Consistent marginals for the spin-½ XXZ sawtooth chain with a field along x

Each cell n ∈ ℤ has spins aₙ and bₙ of length ½ (ħ = 1), and

H = Σₙ [aˣₙbˣₙ + aʸₙbʸₙ + bˣₙaˣₙ₊₁ + bʸₙaʸₙ₊₁ + 0.25 (aᶻₙbᶻₙ + bᶻₙaᶻₙ₊₁) + 1.5 (aˣₙaˣₙ₊₁ + aʸₙaʸₙ₊₁) + 0.375 aᶻₙaᶻₙ₊₁ − 1.5 (aˣₙ + bˣₙ)].

Bound the ground-state energy per cell, e, by requiring a cluster's density matrix to look translation invariant.

Gaps and percentages come from the printed, rounded numbers.

On the consecutive sites a₁, b₁, a₂, b₂ (written a₁…b₂), sharing each term equally among its copies gives

K = (1/2) (aˣ₁bˣ₁ + aʸ₁bʸ₁ + aˣ₂bˣ₂ + aʸ₂bʸ₂) + bˣ₁aˣ₂ + bʸ₁aʸ₂ + (1/8) (aᶻ₁bᶻ₁ + aᶻ₂bᶻ₂) + (1/4) bᶻ₁aᶻ₂ + (3/2) (aˣ₁aˣ₂ + aʸ₁aʸ₂) + (3/8) aᶻ₁aᶻ₂ − (3/4) (aˣ₁ + aˣ₂ + bˣ₁ + bˣ₂),

whose translates add up to H. The lowest of the 16 levels of K is −1.7068. So e ≥ −1.707 (bounds are verified and rounded outwards). Averaged over translations, the true state has the same reduced density matrix (marginal) on a₁b₁ and a₂b₂, and minimizing ⟨K⟩ under that condition raises the bound to −1.59375. To see what matters, each row below requires one more operator to have the same mean on all its copies in the cluster. Each was picked for its gain and simplicity, from up to 13 tried at that step.

operator | copies' means in the previous optimal density matrix | e ≥ | part of the full gain so far
aˣₙbˣₙ + aʸₙbʸₙ | 0.18, −0.17 | −1.595 | 99%

The multipliers of these conditions add terms that cancel between translates. Rounded, they give the certificate

K′ = aˣ₁bˣ₁ + aʸ₁bʸ₁ + bˣ₁aˣ₂ + bʸ₁aʸ₂ + 0.125 aᶻ₁bᶻ₁ + 0.125 aᶻ₂bᶻ₂ + 0.25 bᶻ₁aᶻ₂ + 1.5 (aˣ₁aˣ₂ + aʸ₁aʸ₂) + 0.375 aᶻ₁aᶻ₂ − 0.75 aˣ₁ − 0.75 aˣ₂ − 0.75 bˣ₁ − 0.75 bˣ₂.

The lowest of the 16 levels of K′ is −1.5952. So e ≥ −1.596. The last row's −1.595 uses the multipliers before rounding, and the full −1.59375 uses all the conditions, in separate certificates.

On a₁…a₃, equal shares give −1.544, and equal marginals on a₁b₁a₂ and a₂b₂a₃ give −1.360.

operator | copies' means in the previous optimal density matrix | e ≥ | part of the full gain so far
aˣₙ | 0.43, −0.35, 0.43 | −1.361 | 99.5%

Rounded, the multipliers of these conditions give

K″ = 0.5 (aˣ₁bˣ₁ + aʸ₁bʸ₁) + 0.5 (aˣ₂bˣ₂ + aʸ₂bʸ₂) + 0.5 (bˣ₁aˣ₂ + bʸ₁aʸ₂) + 0.5 (bˣ₂aˣ₃ + bʸ₂aʸ₃) + 0.125 aᶻ₁bᶻ₁ + 0.125 aᶻ₂bᶻ₂ + 0.125 bᶻ₁aᶻ₂ + 0.125 bᶻ₂aᶻ₃ + 0.75 (aˣ₁aˣ₂ + aʸ₁aʸ₂) + 0.75 (aˣ₂aˣ₃ + aʸ₂aʸ₃) + 0.1875 aᶻ₁aᶻ₂ + 0.1875 aᶻ₂aᶻ₃ − 0.36 aˣ₁ − 0.78 aˣ₂ − 0.36 aˣ₃ − 0.75 bˣ₁ − 0.75 bˣ₂.

The lowest of the 32 levels of K″ is −1.3617. So e ≥ −1.362. The last row's −1.361 uses the multipliers before rounding, and the full −1.360 uses all the conditions, in separate certificates.

Matrix-product states of bond dimension χ give e ≤ −1.287 (χ = 2), −1.293 (χ = 4), −1.296 (χ = 8) and −1.297 (χ = 16 to 32). The best product state found has −1.146, so the correlation energy is about 0.151. The table's three lower bounds impose no condition, equal means for the terms of H, and equal marginals. The gap from the third to −1.297 is given relative to the correlation energy.

best cluster tried of each length | states | no condition | terms of H | marginals | gap | time
a₁b₁a₂ | 8 | −1.59375 | −1.59375 | −1.59375 | 197% | 0.02 s
a₁…b₂ | 16 | −1.707 | −1.59375 | −1.59375 | 197% | 0.02 s
a₁…a₃ | 32 | −1.544 | −1.360 | −1.360 | 42% | 0.03 s
a₁…b₃ | 64 | −1.492 | −1.360 | −1.354 | 38% | 0.08 s
a₁…a₄ | 128 | −1.402 | −1.348 | −1.346 | 32% | 0.4 s
a₁…b₄ | 256 | −1.430 | −1.348 | −1.345 | 32% | 4 s

Hence −1.345 ≤ e ≤ −1.297. The lower bound comes from the marginals on a₁…b₄, by a separate certificate that is not printed. On a₁…b₄, operators outside H close 6% of the gap left at −1.348.

uncertified mean | optimum on 4 spins | on 8 | trial state
aˣₙbˣₙ + aʸₙbʸₙ | 0.000 | −0.012 | −0.006
bˣₙaˣₙ₊₁ + bʸₙaʸₙ₊₁ | 0.000 | −0.012 | −0.006
aᶻₙbᶻₙ | 0.000 | −0.008 | −0.011
bᶻₙaᶻₙ₊₁ | 0.000 | −0.008 | −0.011
aˣₙaˣₙ₊₁ + aʸₙaʸₙ₊₁ | −0.500 | −0.344 | −0.301
aᶻₙaᶻₙ₊₁ | −0.250 | −0.131 | −0.110
aˣₙ | 0.000 | 0.007 | 0.036
bˣₙ | 0.500 | 0.494 | 0.489

The optimum has entropy under 0.01 bits on a₁…b₂ but 1.00 on a₁b₁, a drop that no translation-invariant state can have. On a₁…b₄ the drop is 1.0 bits.

With coefficient g on O = aˣₙ + bˣₙ, equal marginals within a₁…a₄ and freshly optimized trial states with χ ≤ 16 give:

g | e ≥ | e ≤ | product state | gap | ⟨O⟩ at the optimum | in the trial state
−0.375 | −0.786 | −0.751 | −0.595 | 22% | 0.489 | 0.424
−0.75 | −0.971 | −0.922 | −0.755 | 29% | 0.496 | 0.479
−1.5 | −1.346 | −1.297 | −1.146 | 32% | 0.507 | 0.525
−2.25 | −1.752 | −1.723 | −1.630 | 31% | 0.603 | 0.617
−3 | −2.258 | −2.232 | −2.208 | 108% | 0.740 | 0.756